A lower bound worked in full for cyclic C₂H₆Si with Si–H5 at 2.9 Å, (4e, 4o)

The model geometry is C2v, with these bond lengths in Å: C1–C2 1.53; each Si–C 1.88; C1–H1, C1–H2, C2–H3, C2–H4 1.08; Si–H5, Si–H6 1.45. Angles: H5–Si–C1 118°, H1–C1–Si 120°. Dihedrals: C2–Si–C1–H1 107°, H5–Si–C1–C2 about −104°. From there Si–H5 is set to 2.9 Å, the pieces moving rigidly. H is the Coulomb Hamiltonian of 4 electrons in the 4 natural orbitals of a ¹A′ CASSCF/6-31G solution, with 14 inner orbitals (9 a′, 5 a″) kept full.

Orbitals (Cs labels; main atomic weights):
1 (a′): σ(C1–C2); C 2p 86%, C 2s 12%
2 (a′): σ(Si–H5); H5 1s 52%, Si 3p 34%
3 (a′): σ*(Si–H5); H5 1s 48%, Si 3p 34%
4 (a″): σ*(C1–C2); C 2p 72%, C 2s 25%

With E_pq = Σ_σ a†_pσ a_qσ, and leaving out the constant energy of the nuclei and inner orbitals, H = Σ h_pq E_pq + ½ Σ (pq|rs)(E_pq E_rs − δ_qr E_ps). The integrals below, rounded to whole millihartrees (mEh), define this finite model, whose lower bounds say nothing about the continuum. Those not related to them by permutation symmetry are zero.
h₁₁ = −1534, h₂₂ = −1043, h₃₃ = −955, h₄₄ = −765, h₁₂ = 7, h₁₃ = 3, h₂₃ = −27
(11|11) = 599, (22|22) = 374, (33|33) = 379, (44|44) = 652, (11|22) = 174, (11|33) = 187, (11|44) = 604, (22|33) = 371, (22|44) = 173, (33|44) = 187
(12|12) = 3, (13|13) = 4, (14|14) = 156, (23|23) = 151, (24|24) = 1, (34|34) = 2
(11|12) = 19, (11|13) = 21, (11|23) = 53, (12|13) = 4, (12|22) = −11, (12|23) = −4, (12|33) = −11, (12|44) = 20, (13|22) = −13, (13|23) = −4, (13|33) = −13, (13|44) = 22, (14|24) = 10, (14|34) = 12, (22|23) = −65, (23|33) = −56, (23|44) = 53, (24|34) = 2

Enclose its lowest singlet energy E by a trial state and a certificate short enough to check.

Energy bounds are rounded outwards (lower ones down, upper ones up), and floors on eigenvalues and the certificate's constant are rounded down. Gaps come from the printed energies.

The determinant Φ with occupations |2200⟩ has E₀ = 2h₁₁ + 2h₂₂ + (11|11) + (22|22) + 4(11|22) − 2(12|12) = −3491. These orthogonal functions have its spin:
E₃₂²Φ/2, with coupling to Φ (23|23) = 151, lies −2h₂₂ + 2h₃₃ − (22|22) + (33|33) − 4(11|22) + 4(11|33) + 2(12|12) − 2(13|13) = 231 above it
E₄₁²Φ/2, with coupling to Φ (14|14) = 156, lies −2h₁₁ + 2h₄₄ − (11|11) + (44|44) − 4(11|22) + 4(22|44) + 2(12|12) − 2(24|24) = 1591 above it
E₃₁²E₄₂²Φ/4, with coupling to Φ 0
On Φ and these, H − E₀ has the lower triangle [0; 151, 231; 156, 0, 1591; 0, 156, 151, 1826]. The coefficients 1, −0.49, −0.1, 0.05 give E ≤ −3491 − 112.3959/1.2526 ≤ −3580.73. Full CI, which is numerically exact, gives E ≤ −3580.976, so the correlation energy E₀ − E is 89.976 mEh.

On 4 electrons, H is a sum over pairs of K = (h + h′)/3 + v, where h and h′ act on the pair's two electrons and v is their repulsion. A singlet has on average 3 singlet and 3 triplet pairs. Each costs at least K's lowest eigenvalue for its spin (the D condition). The normalized pair 11 has 2×(−1534)/3 + 599 = −423.7, and 12 has (−1534 − 1043)/3 + 174 ± 3. Here are K's blocks, as rounded lower triangles, each with a floor on its eigenvalues that was proved by exact elimination.
Singlet 11, 12, 13, 22, 23, 33, 44: [−423.7; 30.2, −682.0; 31.1, 48.0, −638.7; 3.0, −12.3, −5.7, −321.3; 5.7, −16.0, −12.7, −104.7, −144.0; 4.0, −5.7, −17.0, 151.0, −91.9, −257.7; 156.0, 14.1, 17.0, 1.0, 2.8, 2.0, 142.0] ≥ −713.7
Singlet 14, 24, 34: [−6.3; 32.3, −428.7; 35.0, 46.0, −384.3] ≥ −457.8
Triplet 12, 13, 23: [−688.0; 40.0, −646.7; 8.0, −4.7, −446.0] ≥ −712.7
Triplet 14, 24, 34: [−318.3; 12.3, −430.7; 11.0, 42.0, −388.3] ≥ −456.8
So E ≥ −3×713.7 − 3×712.7 = −4279.2, a gap of 776% of the correlation energy.

Holes give the Q condition. The full shell has the Fock elements F₁₁ = −1534 + 599 + 2×174 − 3 + 2×187 − 4 + 2×604 − 156 = 832, F₂₂ = −1043 + 374 + 2×174 − 3 + 2×371 − 151 + 2×173 − 1 = 612, F₃₃ = −955 + 379 + 2×187 − 4 + 2×371 − 151 + 2×187 − 2 = 757, F₄₄ = −765 + 652 + 2×604 − 156 + 2×173 − 1 + 2×187 − 2 = 1656, F₁₂ = 27, F₁₃ = 21 and F₂₃ = 58, and the energy tr(h + F) = −440. Its 4 holes have −F for h and the same repulsion, and form 3 singlet and 3 triplet pairs.
Singlet 11, 12, 13, 22, 23, 33, 44: [44.3; 14.1, −304.3; 19.8, 37.7, −338.7; 3.0, −28.3, −5.7, −34.0; 5.7, −24.0, −24.0, −119.3, 65.7; 4.0, −5.7, −28.3, 151.0, −106.5, −125.7; 156.0, 14.1, 17.0, 1.0, 2.8, 2.0, −452.0] ≥ −498.1
Singlet 14, 24, 34: [−69.3; 21.0, −582.0; 27.0, 35.7, −615.3] ≥ −638.3
Triplet 12, 13, 23: [−310.3; 29.7, −346.7; 16.0, −16.0, −236.3] ≥ −367.0
Triplet 14, 24, 34: [−381.3; 1.0, −584.0; 3.0, 31.7, −619.3] ≥ −638.0
So E ≥ −440 − 3×638.3 − 3×638.0 = −4268.9, a gap of 765%.

Subtracting squares first does better. Let γ_pq = ⟨E_pq⟩ and Γ_pq,rs = Σ_στ ⟨a†_pσ a†_qτ a_sτ a_rσ⟩ = Γ_qp,sr = Γ_rs,pq in a real state, so that ⟨H⟩ = Σ h_pq γ_pq + ½ Σ (pr|qs) Γ_pq,rs. ‖B‖² is ⟨B†B⟩ summed over any spin components, P†_pq = a†_p↑a†_q↓ + a†_q↑a†_p↓ (one term if p = q), T†_pq creates a normalized triplet pair, and σ_pq = a†_p σ a_q with Pauli's matrices.
s₁ = ‖P†₁₁ + 0.1P†₄₄ + 0.03P†₁₂ + 0.03P†₁₃‖² = 1.0136 − 1.0018γ₁₁ − 0.0009γ₂₂ − 0.0009γ₃₃ − 0.01γ₄₄ − 0.06γ₁₂ − 0.06γ₁₃ − 0.0018γ₂₃ + 0.5Γ₁₁,₁₁ + 0.0009Γ₁₂,₁₂ + 0.0009Γ₁₂,₂₁ + 0.0009Γ₁₃,₁₃ + 0.0009Γ₁₃,₃₁ + 0.005Γ₄₄,₄₄ + 0.06Γ₁₁,₁₂ + 0.06Γ₁₁,₁₃ + 0.1Γ₁₁,₄₄ + 0.0018Γ₁₂,₁₃ + 0.0018Γ₁₂,₃₁ + 0.006Γ₁₂,₄₄ + 0.006Γ₁₃,₄₄
s₂ = ‖σ₁₁‖² = 3γ₁₁ − 3Γ₁₁,₁₁
s₃ = ‖P†₂₂ − 0.54P†₂₃ + 0.49P†₃₃‖² = 1.8233 − 1.2916γ₂₂ − 0.5317γ₃₃ + 1.6092γ₂₃ + 0.5Γ₂₂,₂₂ + 0.2916Γ₂₃,₂₃ + 0.2916Γ₂₃,₃₂ + 0.12005Γ₃₃,₃₃ − 1.08Γ₂₂,₂₃ + 0.49Γ₂₂,₃₃ − 0.5292Γ₂₃,₃₃
s₄ = ‖P†₁₂ + 0.95P†₁₃ − 0.06P†₁₁ + 0.02P†₄₄‖² = 3.809 − 1.9061γ₁₁ − γ₂₂ − 0.9025γ₃₃ − 0.0004γ₄₄ + 0.12γ₁₂ + 0.114γ₁₃ − 1.9γ₂₃ + 0.0018Γ₁₁,₁₁ + Γ₁₂,₁₂ + Γ₁₂,₂₁ + 0.9025Γ₁₃,₁₃ + 0.9025Γ₁₃,₃₁ + 0.0002Γ₄₄,₄₄ − 0.12Γ₁₁,₁₂ − 0.114Γ₁₁,₁₃ − 0.0012Γ₁₁,₄₄ + 1.9Γ₁₂,₁₃ + 1.9Γ₁₂,₃₁ + 0.04Γ₁₂,₄₄ + 0.038Γ₁₃,₄₄
s₅ = ‖T†₂₃ − 0.41T†₁₃‖² = 3.5043 − 0.25215γ₁₁ − 1.5γ₂₂ − 1.75215γ₃₃ + 1.23γ₁₂ + 0.08405Γ₁₃,₁₃ − 0.08405Γ₁₃,₃₁ + 0.5Γ₂₃,₂₃ − 0.5Γ₂₃,₃₂ − 0.41Γ₁₃,₂₃ + 0.41Γ₁₃,₃₂
s₆ = ‖P†₁₁ + 0.22P†₂₂‖² = 1.0484 − γ₁₁ − 0.0484γ₂₂ + 0.5Γ₁₁,₁₁ + 0.0242Γ₂₂,₂₂ + 0.22Γ₁₁,₂₂
s₇ = ‖E₂₃ − 0.79E₁₃ + 0.51E₃₂‖² = 0.2601γ₂₂ + 1.6241γ₃₃ + 0.6241Γ₁₃,₃₁ + 1.2601Γ₂₃,₃₂ − 0.8058Γ₁₂,₃₃ − 1.58Γ₁₃,₃₂ + 1.02Γ₂₂,₃₃
s₈ = ‖E₁₂ − 0.97E₂₃ − 0.55E₃₂‖² = 1.3025γ₂₂ + 0.9409γ₃₃ + Γ₁₂,₂₁ + 1.2434Γ₂₃,₃₂ − 1.1Γ₁₂,₂₃ − 1.94Γ₁₃,₂₂ + 1.067Γ₂₂,₃₃

In ⟨H⟩ − 1051s₁ − 100.4s₂ − 153.8s₃ − 3s₄ − 2.6s₅ − 6.4s₆ − 9s₇ − 4s₈, these coefficients change:
constant: −1.0136×1051 − 1.8233×153.8 − 3.809×3 − 3.5043×2.6 − 1.0484×6.4 ≥ −1372.97
γ₁₁: −1534 + 1.0018×1051 − 3×100.4 + 1.9061×3 + 0.25215×2.6 + 6.4 ≈ −769.53
γ₂₂: −1043 + 0.0009×1051 + 1.2916×153.8 + 3 + 1.5×2.6 + 0.0484×6.4 − 0.2601×9 − 1.3025×4 ≈ −843.75
γ₃₃: −955 + 0.0009×1051 + 0.5317×153.8 + 0.9025×3 + 1.75215×2.6 − 1.6241×9 − 0.9409×4 ≈ −883.4
γ₄₄: −765 + 0.01×1051 + 0.0004×3 ≈ −754.49
γ₁₂: 14 + 0.06×1051 − 0.12×3 − 1.23×2.6 ≈ 73.5
γ₁₃: 6 + 0.06×1051 − 0.114×3 ≈ 68.72
γ₂₃: −54 + 0.0018×1051 − 1.6092×153.8 + 1.9×3 ≈ −293.9
Γ₁₁,₁₁: 299.5 − 0.5×1051 + 3×100.4 − 0.0018×3 − 0.5×6.4 ≈ 71.99
Γ₁₂,₁₂: 174 − 0.0009×1051 − 3 ≈ 170.05
Γ₁₂,₂₁: 3 − 0.0009×1051 − 3 − 4 ≈ −4.95
Γ₁₃,₁₃: 187 − 0.0009×1051 − 0.9025×3 − 0.08405×2.6 ≈ 183.13
Γ₁₃,₃₁: 4 − 0.0009×1051 − 0.9025×3 + 0.08405×2.6 − 0.6241×9 ≈ −5.05
Γ₂₂,₂₂: 187 − 0.5×153.8 − 0.0242×6.4 ≈ 109.95
Γ₂₃,₂₃: 371 − 0.2916×153.8 − 0.5×2.6 ≈ 324.85
Γ₂₃,₃₂: 151 − 0.2916×153.8 + 0.5×2.6 − 1.2601×9 − 1.2434×4 ≈ 91.14
Γ₃₃,₃₃: 189.5 − 0.12005×153.8 ≈ 171.04
Γ₄₄,₄₄: 326 − 0.005×1051 − 0.0002×3 ≈ 320.74
Γ₁₁,₁₂: 38 − 0.06×1051 + 0.12×3 = −24.7
Γ₁₁,₁₃: 42 − 0.06×1051 + 0.114×3 ≈ −20.72
Γ₁₁,₂₂: 3 − 0.22×6.4 ≈ 1.59
Γ₁₁,₄₄: 156 − 0.1×1051 + 0.0012×3 ≈ 50.9
Γ₁₂,₁₃: 106 − 0.0018×1051 − 1.9×3 ≈ 98.41
Γ₁₂,₂₃: −8 + 1.1×4 = −3.6
Γ₁₂,₃₁: 8 − 0.0018×1051 − 1.9×3 ≈ 0.41
Γ₁₂,₃₃: −8 + 0.8058×9 ≈ −0.75
Γ₁₂,₄₄: 20 − 0.006×1051 − 0.04×3 ≈ 13.57
Γ₁₃,₂₂: −8 + 1.94×4 = −0.24
Γ₁₃,₂₃: −22 + 0.41×2.6 ≈ −20.93
Γ₁₃,₃₂: −8 − 0.41×2.6 + 1.58×9 ≈ 5.15
Γ₁₃,₄₄: 24 − 0.006×1051 − 0.038×3 = 17.58
Γ₂₂,₂₃: −130 + 1.08×153.8 ≈ 36.1
Γ₂₂,₃₃: 151 − 0.49×153.8 − 1.02×9 − 1.067×4 = 62.19
Γ₂₃,₃₃: −112 + 0.5292×153.8 ≈ −30.61
Sharing each, unrounded, among its equal moments gives new integrals, and a new K.
Singlet 11, 12, 13, 22, 23, 33, 44: [−369.03; −0.14, −372.65; 1.55, 0.42, −372.90; 1.59, 1.77, −0.17, −342.61; 5.66, −3.35, 4.36, −43.74, −159.73; 4.00, −0.53, −2.19, 62.19, −90.92, −246.86; 50.90, 9.60, 12.43, 1.00, 2.83, 2.00, 138.50] ≥ −375.22
Singlet 14, 24, 34: [251.99; 42.25, −358.75; 45.45, 6.02, −356.96] ≥ −363.96
Triplet 12, 13, 23: [−362.76; 0.02, −362.80; −0.25, −0.79, −342.00] ≥ −362.84
Triplet 14, 24, 34: [−60.01; 22.25, −360.75; 21.45, 2.02, −360.96] ≥ −362.88
So E ≥ −1372.97 − 3×375.22 − 3×362.88 = −3587.27, a gap of 7.0%, and with the short trial state −3587.27 ≤ E ≤ −3580.73.

What each square buys, with the weights optimized afresh each time:
square | E ≥ with those up to it | E ≥ with all but it
s₁ | −3898 | −3861
s₂ | −3755.5 | −3823
s₃ | −3601.8 | −3751.8
s₄ | −3595.2 | −3589.5
s₅ | −3593.9 | −3586.6
s₆ | −3593.2 | −3588.4
s₇ | −3590.0 | −3593.2
s₈ | −3586.0 | −3590.0

A semidefinite program over all squares of aa, a†a† and a†a (DQG) certifies −3580.997 (a gap of 0.023%, in 0.08 s). Adding T1 and T2′, the sums of two squares of cubic operators whose three-electron terms cancel, gives −3580.977 (exact but for rounding).